29 free fermions in a polyomino of 16 squares

· A B C ·
· D E F ·
G H I · ·
J K L M N
O P · · ·

A to P are unit squares. Spinless fermions fill the lowest 29 levels λₙ of the continuum −∇² in their union, which has hard walls. Bound each level and the total energy. How sharp is Yang's inequality?

Bounds are rounded outwards (lower ones down, upper ones up). Gaps and percentages come from the printed bounds.

With area 16, the Li–Yau bound on the sum is 2π×29²/16 ≥ 330.2. Cutting the region into rectangles, and freeing each side that isn't entirely wall, lowers every level. A rectangle's levels are π² times the sum of (half-waves/length)² along x and y:

piece | size | hard on | levels/π²
ABCDEF | 3×2 | left, right, top | (1/3)² + (1/4)² = 25/144; (2/3)² + (1/4)² = 73/144; (1/3)² + (3/4)² = 97/144; (2/3)² + (3/4)² = 145/144; 1 + (1/4)² = 17/16; 1 + (3/4)² = 25/16; (1/3)² + (5/4)² = 241/144; (4/3)² + (1/4)² = 265/144; (2/3)² + (5/4)² = 289/144; (4/3)² + (3/4)² = 337/144; too high: 1 + (5/4)² = 41/16
GHIJKL | 3×2 | left | (1/6)² + 0 = 1/36; (1/2)² + 0 = 1/4; (1/6)² + (1/2)² = 5/18; (1/2)² + (1/2)² = 1/2; (5/6)² + 0 = 25/36; (5/6)² + (1/2)² = 17/18; (1/6)² + 1 = 37/36; (1/2)² + 1 = 5/4; (7/6)² + 0 = 49/36; (7/6)² + (1/2)² = 29/18; (5/6)² + 1 = 61/36; (3/2)² + 0 = 9/4; (1/6)² + (3/2)² = 41/18; (7/6)² + 1 = 85/36; (1/2)² + (3/2)² = 5/2; (3/2)² + (1/2)² = 5/2; too high: (5/6)² + (3/2)² = 53/18
MN | 2×1 | right, bottom, top | (1/4)² + 1 = 17/16; (3/4)² + 1 = 25/16; too high: (5/4)² + 1 = 41/16
OP | 2×1 | left, right, bottom | (1/2)² + (1/2)² = 1/2; 1 + (1/2)² = 5/4; (1/2)² + (3/2)² = 5/2; (3/2)² + (1/2)² = 5/2; too high: 1 + (3/2)² = 13/4

Hard partitions raise every level:

piece | size | levels/π²
ABCDEF | 3×2 | (1/3)² + (1/2)² = 13/36; (2/3)² + (1/2)² = 25/36; (1/3)² + 1 = 10/9; 1 + (1/2)² = 5/4; (2/3)² + 1 = 13/9; 1 + 1 = 2; (4/3)² + (1/2)² = 73/36; (1/3)² + (3/2)² = 85/36; (2/3)² + (3/2)² = 97/36; (4/3)² + 1 = 25/9; (5/3)² + (1/2)² = 109/36; 1 + (3/2)² = 13/4; too high: (5/3)² + 1 = 34/9
GHJKOP | 2×3 | (1/2)² + (1/3)² = 13/36; (1/2)² + (2/3)² = 25/36; 1 + (1/3)² = 10/9; (1/2)² + 1 = 5/4; 1 + (2/3)² = 13/9; 1 + 1 = 2; (1/2)² + (4/3)² = 73/36; (3/2)² + (1/3)² = 85/36; (3/2)² + (2/3)² = 97/36; 1 + (4/3)² = 25/9; (1/2)² + (5/3)² = 109/36; (3/2)² + 1 = 13/4; too high: 1 + (5/3)² = 34/9
I | 1×1 | 1 + 1 = 2; too high: 1 + 2² = 5
LMN | 3×1 | (1/3)² + 1 = 10/9; (2/3)² + 1 = 13/9; 1 + 1 = 2; (4/3)² + 1 = 25/9; too high: (5/3)² + 1 = 34/9

Crouzeix–Raviart levels μₙ on triangles of diameter at most h give 1/λₙ ≤ 1/μₙ + (0.1893h)² (Liu). This proves λ₃₂ ≥ 31.8, which lets the Lehmann–Goerisch method turn 31 piecewise polynomial Ritz functions into lower bounds. Level by level, there are four lower bounds and two upper ones:

n | ≥ cut | ≥ enclosing 5×5 box | ≥ Liu | ≥ Lehmann | ≤ Ritz | ≤ partitioned
1 | 0.27 | 0.78 | 2.07 | 2.08350 | 2.08351 | 3.57
2 | 1.71 | 1.97 | 3.03 | 3.04237 | 3.04238 | 3.57
3 | 2.46 | 1.97 | 4.78 | 4.79543 | 4.79544 | 6.86
4 | 2.74 | 3.15 | 6.26 | 6.29403 | 6.29405 | 6.86
5 | 4.93 | 3.94 | 6.80 | 6.83755 | 6.83757 | 10.97
6 | 4.93 | 3.94 | 7.63 | 7.67378 | 7.67380 | 10.97
7 | 5.00 | 5.13 | 9.86 | 9.93532 | 9.93534 | 10.97
8 | 6.64 | 5.13 | 10.40 | 10.47282 | 10.47285 | 12.34
9 | 6.85 | 6.71 | 11.01 | 11.08176 | 11.08178 | 12.34
10 | 9.32 | 6.71 | 12.04 | 12.10198 | 12.10199 | 14.26
11 | 9.93 | 7.10 | 12.65 | 12.73283 | 12.73285 | 14.26
12 | 10.14 | 7.89 | 13.08 | 13.15821 | 13.15823 | 14.26
13 | 10.48 | 7.89 | 13.73 | 13.81583 | 13.81585 | 19.74
14 | 10.48 | 9.86 | 15.56 | 15.67279 | 15.67282 | 19.74
15 | 12.33 | 9.86 | 16.69 | 16.81614 | 16.81617 | 19.74
16 | 12.33 | 10.26 | 17.43 | 17.58370 | 17.58374 | 19.74
17 | 13.43 | 10.26 | 18.88 | 19.07132 | 19.07137 | 20.02
18 | 15.42 | 11.44 | 19.60 | 19.73920 | 19.73921 | 20.02
19 | 15.42 | 11.44 | 19.61 | 19.78773 | 19.78777 | 23.31
20 | 15.90 | 12.63 | 19.91 | 20.09734 | 20.09738 | 23.31
21 | 16.51 | 13.42 | 22.34 | 22.58030 | 22.58042 | 26.60
22 | 16.72 | 13.42 | 23.29 | 23.56691 | 23.56703 | 26.60
23 | 18.16 | 14.60 | 23.48 | 23.70836 | 23.70855 | 27.42
24 | 19.80 | 14.60 | 24.96 | 25.23642 | 25.23672 | 27.42
25 | 22.20 | 15.79 | 25.51 | 25.80944 | 25.80977 | 27.42
26 | 22.48 | 15.79 | 26.34 | 26.63313 | 26.63361 | 29.89
27 | 23.09 | 16.18 | 27.99 | 28.34321 | 28.34421 | 29.89
28 | 23.30 | 16.18 | 28.53 | 28.85880 | 28.86008 | 32.08
29 | 24.67 | 17.76 | 29.36 | 29.74283 | 29.74439 | 32.08

Below, bracketing sums the cut and partitioned columns, and the finer Liu row and the last row sum theirs. The other rows are separate runs. Rows with a polynomial degree use Lehmann–Goerisch and Ritz, on meshes that are plain or graded towards the re-entrant corners. Liu's totals are compared with the last upper bound.

method | size | total ≥ | total ≤ | gap/upper | time
bracketing | 4 and 4 pieces | 357 | 547 | 35% | –
Liu, h = 0.35 | 724 edges | 419.4 | – | 12% | 0.2 s
Liu, h = 0.088 | 12112 edges | 472.8 | – | 0.94% | 2.9 s
degree 2 | 213 functions | no bound, as Ritz value 31 is 33.08 | 497.6 | – | 20 ms
degree 3 | 511 functions | 468 | 479 | 2.3% | 60 ms
degree 3, graded | 919 functions | 471.4 | 478.1 | 1.4% | 0.1 s
degree 5, graded | 3811 functions | 477.2730 | 477.2789 | 0.0012% | 0.5 s

In the plane, Yang's second inequality limits each level to three times the mean of those before it. For n = 2 to 29, the Ritz values make that at most 6.26, 7.69, 9.93, 12.2, 13.9, 15.4, 17.5, 19.2, 20.8, 22.3, 23.8, 25.1, 26.4, 27.8, 29.4, 30.8, 32.4, 33.9, 35.2, 36.5, 38.0, 39.5, 40.8, 42.3, 43.7, 45.1, 46.6, 48.0. It comes closest at n = 7, where Lehmann's bound is 65% of the limit.